Inner projections for two particles on a sphere, with van der Waals repulsion

Two spin-½ fermions on the surface of a sphere in ℝ³ have H = −½(∇₁² + ∇₂²) + V, with V = 5/r⁶ along the chord r, for unit radius. E is the lowest level of symmetry ³Pᵉ, whose states are functions of r times x₁y₂ − x₂y₁.

Bounds are rounded outwards (lower ones down, upper ones up). Gaps come from the printed numbers.

Write the state as f(r) times the free state with orbital momenta 1 and 1. On f, H = 2 + K + V, and means ⟨…⟩ have the weight r³(4 − r²) on [0, 2]. Here Krᵏ = ¼k(k + 6) rᵏ − k(k + 2) rᵏ⁻², so Kr = −3/r + (7/4)r and Kr² = −8 + 4r². Its levels are 0, 4, 10, … ⟨Krᵏ⟩ = 0 and ⟨r⟩ = 48/35 give ⟨r⁻¹⟩ = 4/5, ⟨r²⟩ = 2, ⟨r³⟩ = 64/21, ⟨r⁴⟩ = 24/5, ⟨r⁵⟩ = 256/33, ⟨r⁶⟩ = 64/5, ⟨r⁷⟩ = 3072/143, ⟨r⁸⟩ = 256/7, ⟨r⁹⟩ = 4096/65 and ⟨r¹⁰⟩ = 768/7.

Schwarz's inequality gives V ≥ |g⟩⟨g|/⟨g²/V⟩ for any g. Choosing g = (K − ε)f makes this weaker repulsion solvable: it lifts as many of K's levels above ε as the quadratic form G = ⟨fg⟩ + ⟨g²/V⟩ has negative directions. Try f = 1, with Kf = 0 and 1/V = r⁶/5:
⟨r⁶f²⟩ = ⟨r⁶⟩ = 64/5.
So G = (64/25)ε² − ε, negative from 0 to 0.391. Hence E − 2 ≥ 0.390.

At ε = 1.217, one level must be lifted:
f = 1 − 1.8r + 0.17r²
g = 5.4/r − 2.577 − 0.9594r + 0.47311r²
⟨fg⟩ ≈ ⟨5.4/r − 12.297 + 4.5972r + 1.76194r² − 1.014696r³ + 0.0804287r⁴⟩ ≈ −0.85474
⟨g²/V⟩ ≈ ⟨5.832r⁴ − 5.56632r⁵ − 0.7441182r⁶ + 2.010867r⁷ − 0.3035921r⁸ − 0.1815607r⁹ + 0.04476661r¹⁰⟩ ≈ 0.85385.
G ≈ −0.00089 < 0, so E − 2 ≥ 1.217. Bazley's projection on 1, 2, 4, 8 and 16 of K's eigenfunctions gives 0.390, 0.952, 1.253, 1.2639 and 1.265881.

Building f from the first n of 1, r, r², …, with Rayleigh–Ritz in r², r³, r⁴, …, encloses E − 2. Gaps are relative to V's shift of this level, about 1.27.
n | lower | upper | gap | time
2 | 1.18 | 1.43 | 20% | 10 ms
3 | 1.217 | 1.293 | 6.0% | 10 ms
4 | 1.238 | 1.285 | 3.7% | 10 ms
6 | 1.2623 | 1.2679 | 0.44% | 20 ms
8 | 1.2654 | 1.2667 | 0.10% | 30 ms
12 | 1.265857 | 1.265919 | 0.0049% | 70 ms
16 | 1.2658888 | 1.2658955 | 0.00053% | 0.12 s
24 | 1.265892391 | 1.265892436 | 3.5×10⁻⁶% | 0.27 s
So 3.265892391 ≤ E ≤ 3.265892436.